The order of the levels of a model metal cluster of 20 electrons with a raised centre

In the continuum in three dimensions, H = −½∇² + V(r) in atomic units, with V(r) = −0.22/(1 + e^((r − 11)/1.6)) + 0.05e^(−0.05r²). The parameters are round model values. A level's label starts with its number of radial nodes plus one. In what order do the bound levels come, as 20 spin-½ particles fill them, and how short a proof does each step have?

Bounds are rounded outwards (lower ones down, upper ones up), and each staircase's heights away from the curve that it bounds, sometimes with an extra margin. Gaps between levels come from the printed numbers.

At a fixed energy ε, the reduced radial function obeys w″ = Qw, with Q = ℓ(ℓ + 1)/r² + 2(V − ε). By Sturm's theorem its zeros count the sector's levels below ε, and raising Q can only remove zeros. So a staircase above Q can prove that one level is below ε, and a staircase below Q that the next is above. The table lists consecutive levels from a validated integration, with the running number of states. It then gives the gap to the next level, between the middles of their intervals and relative to the lower one's binding energy, a separating ε, and the fewest steps found for the two staircases, with at most 60 each and round radii.

level | E between | states | gap | ε | steps
1s | −0.1605 and −0.1604 | 2 | 21% | −0.15 | 7 + 3
1p | −0.1267 and −0.1266 | 8 | 33% | −0.11 | 10 + 3
1d | −0.08509 and −0.08508 | 18 | 20% | −0.077 | 19 + 12
2s | −0.06833 and −0.06832 | 20 | 42% | −0.05 | 6 + 10
1f | −0.03939 and −0.03938 | 34 | 31% | −0.033 | 23 + 44
2p | −0.02727 and −0.02726 | 40 | – | – | –
In this model the 20 particles close the 2s shell, at least 0.0289 below 1f.

Two of these pairs of staircases are written out below. On a step of height ±k², let a be k times its length. Then y = w′/w becomes k(y + k tanh a)/(k + y tanh a) for +k², and k(y − k tan a)/(k + y tan a) for −k². w starts at zero, and the last step adds a zero if it's entered with y < −k. A wall is an infinitely high step, which starts w at zero or ends the count. Each row gives the radius where a step ends, its height (proved in interval arithmetic), a, the new y and the zeros so far. The proof itself uses unrounded a and y.

For 1d < −0.077, Q = 6/r² + 0.154 − 0.44/(1 + e^(0.625(r − 11))) + 0.1e^(−0.05r²), and a staircase above Q must give at least one zero:
r | height | a | y | zeros
1.85 | wall | – | ∞ | 0
2.9 | 1.553 | 1.309 | 1.443 | 0
3.7 | 0.496 | 0.5634 | 0.8809 | 0
4.3 | 0.208 | 0.2736 | 0.6615 | 0
4.9 | 0.085 | 0.1749 | 0.5112 | 0
5.4 | 0.004 | 0.03162 | 0.4087 | 0
5.9 | −0.044 | 0.1049 | 0.3208 | 0
6.4 | −0.078 | 0.1396 | 0.2424 | 0
7.1 | −0.103 | 0.2247 | 0.1442 | 0
8.5 | −0.123 | 0.4910 | −0.03550 | 0
9.1 | −0.109 | 0.1981 | −0.1040 | 0
9.6 | −0.09 | 0.1500 | −0.1576 | 0
10 | −0.071 | 0.1066 | −0.1987 | 0
10.5 | −0.045 | 0.1061 | −0.2458 | 0
11 | −0.016 | 0.06325 | −0.2894 | 0
11.5 | 0.014 | 0.05916 | −0.3302 | 0
12.5 | 0.069 | 0.2627 | −0.3879 | 0
14 | 0.127 | 0.5346 | −0.4567 | 0
∞ | 0.168 | – | k ≈ 0.4099 | 1

For 2s > −0.077, Q = 0.154 − 0.44/(1 + e^(0.625r − 6.875)) + 0.1e^(−0.05r²), and a staircase below Q must give at most one zero:
r | height | a | y | zeros
2.75 | −0.215 | 1.275 | 0.1412 | 0
3.8 | −0.233 | 0.5068 | −0.1090 | 0
8.3 | −0.252 | 2.259 | 0.3967 | 1
9.1 | −0.215 | 0.3709 | 0.1623 | 1
9.8 | −0.182 | 0.2986 | 0.02773 | 1
10.5 | −0.145 | 0.2666 | −0.07476 | 1
11 | −0.1 | 0.1581 | −0.1301 | 1
11.5 | −0.066 | 0.1285 | −0.1747 | 1
12 | −0.032 | 0.08944 | −0.2090 | 1
13 | −0.001 | 0.03162 | −0.2656 | 1
14.5 | 0.056 | 0.3550 | −0.2995 | 1
∞ | 0.109 | – | k ≈ 0.3302 | 1

For 2s < −0.05, Q = 0.02(5 − 22/(1 + e^(0.625(r − 11))) + 5e^(−0.05r²)), and a staircase above Q must give at least two zeros:
r | height | a | y | zeros
2.3 | −0.239 | 1.124 | 0.2340 | 0
8.5 | −0.261 | 3.167 | 0.2182 | 1
9.8 | −0.197 | 0.5770 | −0.05358 | 1
11 | −0.119 | 0.4140 | −0.2202 | 1
12.5 | −0.023 | 0.2275 | −0.3845 | 1
∞ | 0.101 | – | k ≈ 0.3178 | 2

For 1f > −0.05, Q = 12/r² + 0.1 − 0.44/(1 + e^(0.625(r − 11))) + 0.1e^(−0.05r²), and a staircase below Q must give no zeros:
r | height | a | y | zeros
4.3 | 0.3552 | 2.563 | 0.6031 | 0
5.4 | 0.1076 | 0.3608 | 0.4380 | 0
6.3 | −0.0018 | 0.03818 | 0.3130 | 0
7.1 | −0.0586 | 0.1937 | 0.2118 | 0
9.8 | −0.0951 | 0.8326 | −0.07248 | 0
10.5 | −0.0731 | 0.1893 | −0.1310 | 0
11.5 | −0.0449 | 0.2119 | −0.2037 | 0
12.5 | 0.0049 | 0.07000 | −0.2495 | 0
14 | 0.053 | 0.3453 | −0.2704 | 0
∞ | 0.0999 | – | k ≈ 0.3161 | 0